Sum-rule bounds on the polarizability of H₂BLi

H₂BLi is planar (yz), with B–Li in that order along the twofold axis z. It has B–H = 1.22 Å, B–Li = 2.19 Å and ∠HBLi = 125°. Ĥ is the Coulomb Hamiltonian of 6 electrons (4 more are frozen) in 6 orbitals: 3a₁² 1b₂² 4a₁² of Hartree–Fock (RHF) in aug-cc-pVDZ, and the 3 virtual combinations spanning their coupled response to an electric field along z. Its rounded integrals define a finite-basis problem, not the continuum one. Energies are in Eh, with totals counted from E(RHF) = −33.215 Eh. The Fock levels are 3a₁ −0.606 (48% on B), 1b₂ −0.413 (51% on H), 4a₁ −0.261 (67% on B), v₁ 0.048 (89% on Li), v₂ 0.282 and v₃ 0.328. Percentages are uncertified weights of orbitals on sets of like atoms and, below, of vectors in excitations i → a of the RHF determinant (only the largest are listed).

ψ is the lowest of 95 ¹A₁ states (in C₂v). An excited state n, at ω above it, has strength s = |⟨n|Z|ψ⟩|², where Z sums the electrons' coordinates. Bound α_zz = 2Σs/ω in atomic units, from the sums m_k = Σsωᵏ, which are expectation values in ψ, and a sharp floor under ω. Bounds are rounded outwards. Widths are taken from the printed bounds; other table entries, intermediate steps and diagnostics use unrounded values.

Z takes ψ into 94 excited ¹A₁ states, as 52% 4a₁ → v₁, 24% 1b₂ → v₂ and 12% 4a₁ → v₃. The lowest (91% 4a₁ → v₁) has ω ≥ Δ = 0.125. Both ψ and Δ come from an untimed diagonalization, and are then verified. The sums are m₀ = 6.69276, m₁ = 1.74736, m₂ = 0.685526 and m₃ = 0.335506. Putting every ω at Δ gives Unsöld's α_zz ≤ 2m₀/Δ = 13.386/0.125 ≈ 108. The mean is a₁ = m₁/m₀ = 0.26108, so by convexity α_zz ≥ 13.386/0.26108 ≈ 51.2. With the variance b₁² = m₂/m₀ − a₁² ≈ 0.034264, the worst case is a 2×2 matrix with elements a₁, b₁ and a* that has one level at Δ. That needs a* = 0.125 + 0.034264/(0.26108 − 0.125) ≈ 0.3768, so α_zz ≤ 13.386/(0.26108 − 0.034264/0.3768) ≈ 78.7. From m₃ the true element is a₂ ≈ 0.4215, and 13.386/(0.26108 − 0.034264/0.4215) ≈ 74.4 is a lower bound again. In general the sums through m_2k fix k Lanczos steps, and α_zz = 2m₀/(a₁ − b₁²/(a₂ − b₂²/…)). As the derivatives of 1/ω alternate in sign, this is too low when cut off after a_k (Gauss), and too high when closed by the a* that puts a pole at Δ (Radau):
k | a_k | b_k | a* | α_zz ≥ | ≤ | width/middle
1 | 0.2611 | 0.1851 | 0.3768 | 51.2 | 78.7 | 42%
2 | 0.4215 | 0.1729 | 0.7941 | 74.4 | 78.0 | 4.7%
3 | 1.004 | 0.4109 | 0.9274 | 77.10 | 77.78 | 0.88%
4 | 1.135 | 0.4477 | 1.090 | 77.62 | 77.76 | 0.18%
5 | 1.587 | 0.6304 | 0.9256 | 77.705 | 77.742 | 0.048%
6 | 1.663 | 0.7937 | 0.9796 | 77.722 | 77.738 | 0.021%

The 6 steps take 0.8 ms. At k = 2, Gauss puts the rounded strengths 4.677 at 0.140 and 2.016 at 0.543, and Radau 4.245 at 0.125, 2.349 at 0.481 and 0.099 at 0.870. The uncertified spectrum's main lines are 4.22 at 0.125 (91% 4a₁ → v₁), 0.237 at 0.353 (87% 4a₁ → v₃) and 1.83 at 0.475 (83% 1b₂ → v₂). Radau's pole at Δ gives 87% of its bound, and the real level 87% of α_zz. The upper side has 5.1% of the unrounded slack. The oscillator strengths sum to 2m₁ = 3.49, against 6 active electrons.

For comparison, coupled Hartree–Fock with all electrons and all of aug-cc-pVDZ gives α_zz = 53.8 (uncertified). At a frequency ν < 0.125, 2/ω becomes 1/(ω − ν) + 1/(ω + ν). At k = 6, the ν² coefficient of α_zz lies in [4351.0, 4359.3], and α_zz(ν) in:
ν | k = 1 | k = 2 | k = 6
0.037 | [52.3, 85.4] | [79.5, 84.5] | [84.243, 84.273]
0.075 | [55.8, 118.0] | [101, 117] | [115.74, 115.91]
0.11 | [62.3, 317.8] | [184, 312] | [306.3, 309.6]

Changing B–Li from 2.19 Å, with new orbitals:
B–Li | Δ | m₀ | a₁ | b₁ | α_zz at k = 1 | at k = 6
1.90 Å | 0.135 | 5.821 | 0.2860 | 0.179 | [40.7, 60.2] | [59.2005, 59.2101]
2.60 Å | 0.103 | 8.381 | 0.2176 | 0.186 | [77.0, 126.9] | [124.53, 124.64]

So α_zz rises at each step from 1.90 Å to 2.60 Å.